A Delsarte–Yudin test of the axes through an eigenspace embedding of the block graph of a Steiner system S(2, 5, 45) as a ground state of (1 − r²)⁴ on ℝP⁴³

N = 99 undirected axes in ℝ⁴⁴ act as classical particles. Two at an angle θ have the distance r = sin θ. The energy E sums (1 − r²)⁴ over all 4851 pairs, and E₀ is its minimum. The candidate is the axes through the vertices of the block graph of a Steiner system S(2, 5, 45), which is distance-regular with intersection array {50, 24; 1, 25}, projected on the eigenspace 5 of its adjacency matrix and normalized.

Bounds are rounded outwards (lower ones down, upper ones up). Unlike other decimals, differences from a bound (also as percentages) use its printed value.

A vertex has 50, 48 others at graph distances 1, 2. The eigenvalue equation for the inner products t_i at distance i reads 50t₁ = 5, 1 + 25t₁ + 24t₂ = 5t₁, so they are 1/10, −1/8. Their squares sum to 9/4 over all vertices, which confirms the dimension 99/(9/4) = 44. For axes these inner products are squared.

With t = cos²θ, a pair has f(t) = t⁴. The zonal polynomials of ℝP⁴³ are P₁ = (44t − 1)/43, P₂ = (736t² − 92t + 1)/645, P₃ = (8320t³ − 2400t² + 144t − 1)/6063, … Decimals are calculated from unrounded values, and then rounded.
t | partners n | f | P₁ | P₂ | P₃
1/100 | 50 | 1/100000000 | −14/1075 | 32/134375 | 217/6315625
1/64 | 48 | 1/16777216 | −5/688 | −11/27520 | 475/4139008
So E/N = ½ Σ n f = 1.6805×10⁻⁶. The candidate's structure factors S_k = 1 + Σ n P_k are S₁ = 0, S₂ = 42687/43000, S₃ = 1.0072, so it's a 1-design. Any configuration's S_k are sums of squares, and for h = Σ c_k P_k,
2E/N = 99c₀ − h(1) + Σ n (f − h) + Σ_(k≥1) c_k S_k.
A bound needs h ≤ f and c₁, c₂, … ≥ 0.

Interpolating f at its own 1/100, 1/100, 1/64, 1/64 gives Newton coefficients 1/100000000, 1/250000, 2193/2560000, 41/800, and h = 6.6340×10⁻⁶ + 0.00082853 P₁ + 0.012106 P₂ + 0.037347 P₃. It proves E₀/N ≥ −0.02482, and misses the candidate by (c₂S₂ + c₃S₃)/2 ≈ 0.0248.

With S₁ = 0 the 98 partners have the mean t = 5/392, so Jensen's inequality suggests a tangent nearby. At t = 1/78, f = 1/37015056 and f′ = 1/118638, so the tangent is h = 5/45240624 + (43/5220072) P₁. The slack f − h = (1/2028)(t − 1/78)²(1 + 52t + 2028t²) is nonnegative on [0, 1). Hence E₀/N ≥ (99c₀ − h(1))/2 = (99 × 5/45240624 − 103/12338352)/2, and
0.000001296 ≤ E₀/N ≤ 0.000001681.

These bounds differ by 3.85×10⁻⁷, which is 23% of the upper bound. Of the slack, 44.0% comes from t = 1/100 and 56.0% from t = 1/64.